A donor in a flat parabolic wire

The confinement has ω_x = 0.5. In effective atomic units and without spin, H = ½p² + 0.125x² − 1/r. Enclose E, the second level with even parity under x → −x and odd parity under y → −y, in the 2D continuum.

Bounds, including intermediate ones, are rounded outwards (lower ones down, upper ones up). Gaps and percentages come from the printed numbers.

Expanded, H = H₀ − 1/r with H₀ = ½p² + 0.125x². Its normal modes have Ω = 0.5 along x, and motion along y is free. So its spectrum in the sector starts at E₀ = 0.25.

Dropping the harmonic terms leaves the Coulomb level n = 5/2, so E ≥ −2/25. Giving 0.31p² to the attraction puts its level n = 5/2 at −0.08/0.62. Then H₀ − 0.31p² starts at 0.25·√0.38 ≥ 0.1541. Together, E ≥ 0.0250.

To prove E ≥ ε, show that H − ε has at most one negative eigenvalue. For a share t of the kinetic energy, write H − ε = [t(p² + λ²)/2 − 1/r] + W. The bracket is diagonal in the Sturmians, which are Coulomb functions with the common exponent λ and ⟨1/r⟩ = 1. Its entries are tλn − 1, with n = radial nodes + |m| + ½, so only the first few are negative. If W ≥ 0, then W ≥ WP(PWP)⁻¹PW for any projector P (Aronszajn), and with P on a few Sturmians that leaves a finite matrix. For one function φ, with w = ⟨s, Wφ⟩ on each Sturmian s, the determinant changes sign, so that one negative eigenvalue is lifted, if ⟨φ, Wφ⟩ + Σw²/(tλn − 1) < 0. Sturmians left out of a table have w = 0.

Take t = 0.63, λ = 0.6 and ε = 0.03. Then H₀ − 0.315p² starts at 0.25·√0.37 ≥ 0.15206. That is at least ε + tλ²/2 = 0.1434, so W ≥ 0. For the single Sturmian φ with n, abs(m) = 5/2, 1,
  Wφ = [0.555/r − 0.21 + 0.125x²]φ.
The table has each operator's element between s and φ at λ = 1. By scaling, w is their sum with the weights −0.21/0.6 = −0.35 and 0.125/0.6³ ≈ 0.57870, plus 0.555 for s = φ.
s (n, abs(m)) | overlap | x² | w | tλn − 1 | w²/(tλn − 1)
3/2, 1 | −√3/2 | −15√3/8 | −1.576 | −0.433 | −5.736
5/2, 1 | 5/2 | 75/8 | 5.105 | −0.055 | −473.8
7/2, 1 | −√2 | −135√2/16 | −6.410 | 0.323 | 127.2
7/2, 3 | 0 | −35√30/16 | −6.934 | 0.323 | 148.9
9/2, 1 | 0 | 21√30/16 | 4.160 | 0.701 | 24.69
9/2, 3 | 0 | 13√210/16 | 6.814 | 0.701 | 66.23
11/2, 1 | 0 | −3√5/4 | −0.9705 | 1.079 | 0.8729
11/2, 3 | 0 | −√210/4 | −2.097 | 1.079 | 4.075
The last column and ⟨φ, Wφ⟩ = 5.105 add up to −100 < 0. That lifts one of the two negative eigenvalues, so E ≥ 0.03.

Now P takes all Sturmians with n ≤ N. The upper bound is Rayleigh–Ritz's in the same shells, with its own λ, and both are checked in interval arithmetic.
N | functions | λ | t | lower | upper | gap/binding | seconds, given λ
5/2 | 2 | 0.95 | 0.31 | 0.067 | 0.71 | 6.4 | 0.02
7/2 | 4 | 0.75 | 0.38 | 0.089 | 0.38 | 2.9 | 0.01
11/2 | 9 | 1 | 0.211 | 0.113 | 0.232 | 1.2 | 0.02
15/2 | 16 | 1.2 | 0.144 | 0.127 | 0.187 | 0.59 | 0.02
21/2 | 30 | 1.2 | 0.135 | 0.134 | 0.167 | 0.33 | 0.02
29/2 | 56 | 1.2 | 0.128 | 0.1410 | 0.1538 | 0.13 | 0.02
41/2 | 110 | 1.5 | 0.082 | 0.1467 | 0.14963 | 0.029 | 0.03
57/2 | 210 | 2 | 0.047 | 0.14865 | 0.149026 | 0.0037 | 0.09
81/2 | 420 | 2 | 0.047 | 0.1489716 | 0.1489819 | 1.0e-4 | 0.3
103/2 | 676 | 2.5 | 0.031 | 0.14898077 | 0.14898114 | 3.7e-6 | 1
The binding energy obeys 0.10101886 ≤ E₀ − E ≤ 0.10101923, and relative gaps use its lower end. The earlier lower bounds fall short of the best upper one by 227% (free atom), 123% (shared kinetic energy) and 118% (one-function projection). For a host like GaN (mass 0.22, permittivity 9.5) the energy unit is 66.3 meV, so this level lies about 6.70 meV below E₀.

Keeping only the lowest angular momenta, at N = 57/2 and the same λ, with t searched afresh:
max abs(m) | its weight in ψ at N = 103/2 (uncertified) | lower | upper
1 | 0.4659 | −0.03 | 0.58
3 | 0.2764 | 0.064 | 0.32
5 | 0.1439 | 0.111 | 0.224
7 | 0.0652 | 0.122 | 0.185
9 | 0.0281 | 0.128 | 0.167

The best Ritz function's moments (uncertified) are ⟨1/r⟩ ≈ 0.188, ⟨x²⟩ ≈ 0.972 and ⟨y²⟩ ≈ 62.5.

Other levels, bounded the same way:
sector | level | lower | upper | level − E ≥ | ≤
even in x, even in y | 1 | −1.97737 | −1.97736 | −2.12636 | −2.12634
odd in x, even in y | 1 | 0.18372 | 0.18374 | 0.03473 | 0.03476
odd in x, odd in y | 1 | 0.52249 | 0.52250 | 0.37350 | 0.37352
even in x, odd in y | 1 | −0.07160 | −0.07159 | −0.22059 | −0.22057

Varying a factor on the confining frequencies:
factor | E₀ | binding at least | at most
0.3 | 0.075 | 0.09323 | 0.09324
0.7 | 0.175 | 0.09854 | 0.09855
1 | 0.25 | 0.10101 | 0.10102
1.4 | 0.35 | 0.10336 | 0.10346